Counting the bound states of a charge screened by an exponential cloud

In the continuum in three dimensions, H = −½∇² + V(r) in atomic units, with V(r) = −(1/r + 0.02)e^(−0.04r). For E = 0, −0.01 and −0.05, limit the number N(ℓ) of levels below E with angular momentum ℓ, and the total Σ(2ℓ + 1)N(ℓ).

Limits and their constants are rounded outwards to the digits shown (lower ones down, upper ones up), before being turned into whole counts. The tables' limits and the percentages come from the printed numbers.

In t = ln r, N(ℓ) counts the levels of −d²/dt² − q below −λ², where λ = ℓ + ½ and q = r²(E − V)/0.5. At E = 0, q = r(2 + 0.04r)e^(−0.04r), which peaks at r ≈ 35. As q ≤ 29.35 ≤ 5.5², only ℓ ≤ 4 can count (Hardy). Each nodal interval needs its own share of ∫q₊^p dt, where q₊ = max(q, 0) (Bargmann for p = 1, otherwise Glaser–Martin–Grosse–Thirring):
∫q₊ dt = 75, times 1/2, gives N ≤ 37.50/λ
∫q₊² dt = 11875/8 ≈ 1484.4, times 3/16, gives N ≤ 278.4/λ³
∫q₊⁴ dt = 3610546875/4096 ≈ 881480, times 945/8192, gives N ≤ 101700/λ⁷
∫√q₊ dt ≈ 21.276, times 2/π, gives N ≤ 13.55, as V is monotonic (Calogero–Cohn)
Solvable wells in t, with y ∝ r^b, give both limits. Morse's c + A(2y − y²) has ⌈(√A − √(λ² − c))/|b| − ½⌉ levels. Pöschl and Teller's c + Ay/(1 + y)² has ⌈(√(A + b²/4) − 2√(λ² − c))/b − ½⌉ levels. A negative count means none. Interval arithmetic proves:
(a) Aimed at ℓ = 3, y = (r/38)^(2/3) allows q ≥ −7.6 + 36(2y − y²), so N ≥ ⌈8.500 − 3√(λ² + 7.6)/2⌉.
(b) Aimed at ℓ = 0, y = (r/45)^(3/4) allows q ≥ −0.89 + 25(2y − y²), so N ≥ ⌈37/6 − 4√(λ² + 0.89)/3⌉.
(c) Aimed at ℓ = 3, y = (r/31)² allows q ≤ 8.05 + 96y/(1 + y)², so N ≤ ⌈4.425 − √(λ² − 8.05)⌉ for λ² > 8.05.
(d) Aimed at ℓ = 0, y = (r/26)^(5/4) allows q ≤ 0.12 + 128y/(1 + y)², so N ≤ ⌈8.565 − 8√(λ² − 0.12)/5⌉.
The table has the three integral limits that depend on λ, which are to be rounded down, and the lettered ones, which are to be rounded up. Then come the range that all the limits prove, Calogero and Cohn's included, and the true N from a validated node count.
ℓ | p=1 | p=2 | p=4 | (a) | (b) | (c) | (d) | proved | N
0 | 75.0 | 2230 | 13100000 | 4.29 | 4.74 | none | 7.99 | 5–8 | 6
1 | 25.0 | 82.5 | 5960 | 3.79 | 3.80 | none | 6.23 | 4–7 | 5
2 | 15.0 | 17.9 | 167 | 2.91 | 2.60 | none | 4.61 | 3–5 | 4
3 | 10.8 | 6.50 | 15.9 | 1.81 | 1.33 | 2.38 | 2.993 | 2–3 | 3
4 | 8.34 | 3.06 | 2.73 | 0.58 | 0.03 | 0.94 | 1.39 | 1 | 1
The total, 71, is bracketed by 5 + 12 + 15 + 14 + 9 = 55 and 8 + 21 + 25 + 21 + 9 = 84. For ℓ ≤ 4, Bargmann alone allows 367, and all the integrals 177. Numerically, as λ rises from ½, N drops at λ ≈ 1.128, 1.931, 2.721, 3.502, 4.276 and 5.044. These have Σλ ≈ 18.602 and Σλ³ ≈ 278.24, which are 50% and 99.9% of their Lieb–Thirring limits, 37.50 and 278.4.

At E = −0.01, q = (2r + 0.04r²)e^(−0.04r) − 0.02r², which peaks at r ≈ 18 and vanishes at 38.2. As q ≤ 17.36 ≤ 4.5², only ℓ ≤ 3 can count. The integrals are about 35.847, 417.44, 86574 and 13.407, so N ≤ 17.93/λ, 78.27/λ³, 9987/λ⁷ and 8.54.
(a) Aimed at ℓ = 0, y = r/18 allows q ≥ 17(2y − y²), so N ≥ ⌈3.623 − λ⌉.
(b) Aimed at ℓ = 2, y = (r/18)^(3/4) allows q ≤ 0.36 + 17(2y − y²), so N ≤ ⌈4.998 − 4√(λ² − 0.36)/3⌉ for λ² > 0.36.
(c) Aimed at ℓ = 0, y = (r/17)^(3/4) allows q ≤ 18(2y − y²), so N ≤ ⌈5.157 − 4λ/3⌉.
ℓ | p=1 | p=2 | p=4 | (a) | (b) | (c) | proved | N
0 | 35.9 | 627 | 1280000 | 3.12 | none | 4.50 | 4–5 | 4
1 | 11.96 | 23.2 | 585 | 2.12 | 3.17 | 3.16 | 3–4 | 3
2 | 7.18 | 5.01 | 16.4 | 1.12 | 1.77 | 1.83 | 2 | 2
3 | 5.13 | 1.83 | 1.56 | 0.12 | 0.41 | 0.50 | 1 | 1
The total, 30, is bracketed by 4 + 9 + 10 + 7 = 30 and 5 + 12 + 10 + 7 = 34.

At E = −0.05, q = (2r + 0.04r²)e^(−0.04r) − 0.1r², which peaks at r ≈ 7.2 and vanishes at 14.5. As q ≤ 7.17 ≤ 3.5², only ℓ ≤ 2 can count. The integrals are about 14.377, 68.736, 2422.3 and 8.4290, so N ≤ 7.189/λ, 12.89/λ³, 279.5/λ⁷ and 5.37.
(a) Aimed at ℓ = 0, y = r/7.2 allows q ≥ 7.1(2y − y²), so N ≥ ⌈2.164 − λ⌉.
(b) Aimed at ℓ = 2, y = r/7.2 allows q ≤ 2.17 + 5(2y − y²), so N ≤ ⌈1.737 − √(λ² − 2.17)⌉ for λ² > 2.17.
(c) Aimed at ℓ = 0, y = r/9.9 allows q ≤ 0.03 + 9.6(2y − y²), so N ≤ ⌈2.599 − √(λ² − 0.03)⌉.
ℓ | p=1 | p=2 | p=4 | (a) | (b) | (c) | proved | N
0 | 14.4 | 104 | 35800 | 1.66 | none | 2.13 | 2–3 | 2
1 | 4.80 | 3.82 | 16.4 | 0.66 | 1.46 | 1.11 | 1–2 | 1
2 | 2.88 | 0.83 | 0.46 | −0.34 | −0.28 | 0.11 | 0 | 0
The total, 5, is bracketed by 2 + 3 = 5 and 3 + 6 = 9.